Which of these steps are valid? Checking proposed lower bounds for the ³P energy of P¹³⁺

In P¹³⁺, N = 2 electrons move around a fixed nucleus of charge Z = 15. In atomic units their nonrelativistic Hamiltonian is H = h₁ + h₂ + 1/r₁₂, with h = −½∇² − Z/r. We bound E, the lowest energy with total spin S = 1, orbital angular momentum L = 1 and even parity, in the continuum and not just in a basis set. H conserves those and the z components of S and L, so we fix them all. States and levels of H always mean those of this sector. Working is shown rounded, but the final bounds have been verified in interval arithmetic from the exact integrals. Bounds on E are rounded outwards, and other bounds may be too. Some working uses unrounded values, so its last digits may not match, and a number printed as zero may only be small.

Shells and pairs
The levels of h are −Z²/2n², which is −112.5 for the K shell (1s) and −28.125 for the L shell (2s and 2p). Call everything orthogonal to them external, or X. There h ≥ −Z²/18 = −12.500. With one K electron, the remaining one would need l = 1, which has odd parity. Two K electrons can only make ¹S. The lowest occupation of the shells is L², with a one-electron energy of −(1/4)Z² = −56.25. Its only ³P term comes from the configuration 2p². Call it Φ. Here are the hydrogenic pair states, with the mean number of pairs that Φ has in each.
pair | number | ⟨r₁₂⟩ | ⟨1/r₁₂⟩
2p² ³P | 1 | 0.4813 | 2.461

The upper bound
Summed over the pairs, the repulsion is 2.461, so the hydrogenic state has the energy −53.789. With Z − q in place of Z in its orbitals, it has −(1/4)(Z² − q²) + 0.1641(Z − q). That is least at q = 0.328, and gives E ≤ −53.815.

A valid lower bound to start from
Bazley's inequality says that 1/r₁₂ ≥ Π(Π r₁₂ Π)⁻¹Π for any projector Π on pair states. Take Π to project on the LL pair states. The resulting Hamiltonian conserves the occupation of the shells. A pair within Π keeps a repulsion of 1/⟨r₁₂⟩. All other pairs keep nothing.

Φ keeps a repulsion of 2.078, which gives an energy of −54.172. Each other occupation that occurs in the sector has a floor under its energy.
occupation | floor
LX | −40.625
X² | −25.000
So −54.173 ≤ E ≤ −53.815. Here, as exercises, are some proposals for other steps that a proof might take. We set them knowing the answers, and any of them may be wrong on purpose. An operator inequality has to hold in every state, so one test function can refute it, but only an argument can confirm it.

Proposal 1
For ψ = 2p² ³P, raise Bazley's inequality to the power 2, which gives 1/r₁₂² ≥ |ψ⟩⟨ψ|/⟨r₁₂⟩².
Check: Powers above 1 needn't preserve an inequality between operators that don't commute. Test it on f = r₁₂²ψ. The left side is ⟨r₁₂²⟩ = 0.267, and the right side is 0.267²/0.481² = 0.307. So the step is false. The largest valid coefficient is 1/⟨r₁₂²⟩ = 3.75.

Proposal 2
Use Onsager's inequality, Σ 1/r_ij ≥ Σ (w∗σ)(r_i) − ½∫σ(w∗σ) − Nw(0)/2 for any charge σ, with w(r) = (1 − exp(−r/0.2))/r.
Check: This w is at most 1/r. The argument also needs the w-energy of the electrons minus σ to be nonnegative, so the Fourier transform of w must be nonnegative. Its transform is 4π/k² − 4π/(k² + 1/0.2²). So the step is valid. Its last term costs 2·5.00/2 = 5.00, where the whole repulsion of Φ is 2.46.

Proposal 3
Keep part of the repulsion in all the other pair states too. With ψ = 2p² ³P, V = 1/r₁₂ and Q = 1 − |ψ⟩⟨ψ|, use V ≥ 2.08|ψ⟩⟨ψ| + 0.6QVQ.
Check: Bazley's loss Δ = 2.461 − 1/0.4813 = 0.383 is a Schur complement: it is what the coupling QVψ costs when all of QVQ is there to resist it. With only 0.4 of QVQ left, the cost is Δ/0.4 = 0.958, and it is reached by f = [1 + c(r₁₂ − ⟨r₁₂⟩)]ψ with c = 1/(0.4⟨r₁₂⟩) = 5.19. So ψ can keep up to 1.503, and the step is false.

Proposal 4
Use Temple's inequality, E ≥ μ − σ²/(β − μ), where μ and σ² are the mean and variance of H in Φ. For the second level β, take μ plus the one-electron energy needed to reach LX.
Check: Here μ = −53.789 and σ² = 1.44. With β = −38.164, the formula gives −53.882. The inequality needs β to be above μ, and no higher than the true second level. This β assumes that an excited state has as much repulsion as Φ. But the matrix of H on Φ and the hydrogenic 2p 3p states of the same term has a second eigenvalue of −39.159, and the true second level can only be lower. So the step is false. What we have proved is that H is at least −40.625 on the sector's states orthogonal to Φ, so by the min-max principle its second level is at least that. With that β, Temple's inequality gives E ≥ −53.899.

Proposal 5
Carry our bound over to the same term of Ca¹⁸⁺ by scaling, which gives −54.173·(20/15)² = −96.308.
Check: With lengths in units of 1/Z, H/Z² is a fixed one-electron operator plus 1/Z times the repulsion. So E/Z² can only fall as Z rises, and a lower bound on it carries over to smaller charges only. A trial state for Ca¹⁸⁺, with the charge 19.7 for 2p, has the energy −96.745. So the step is false.

Proposal 6
Use a mean field. Let σ be 1/3 of the spherically averaged density of Φ, and U its potential. Since Coulomb energies are positive, Σ 1/r_ij ≥ Σ U(r_i) − ½∫σU.
Check: The whole density has the classical energy J = 5.45. So in Φ the right side has the mean (2·1/3 − 1/9)J = 3.03, and the left side 2.46. So the step is false. The positive quantity includes each electron's energy with itself, which is infinite for a point. Onsager's repair spreads each electron over a sphere of radius a, averages U over it, and subtracts N/2a.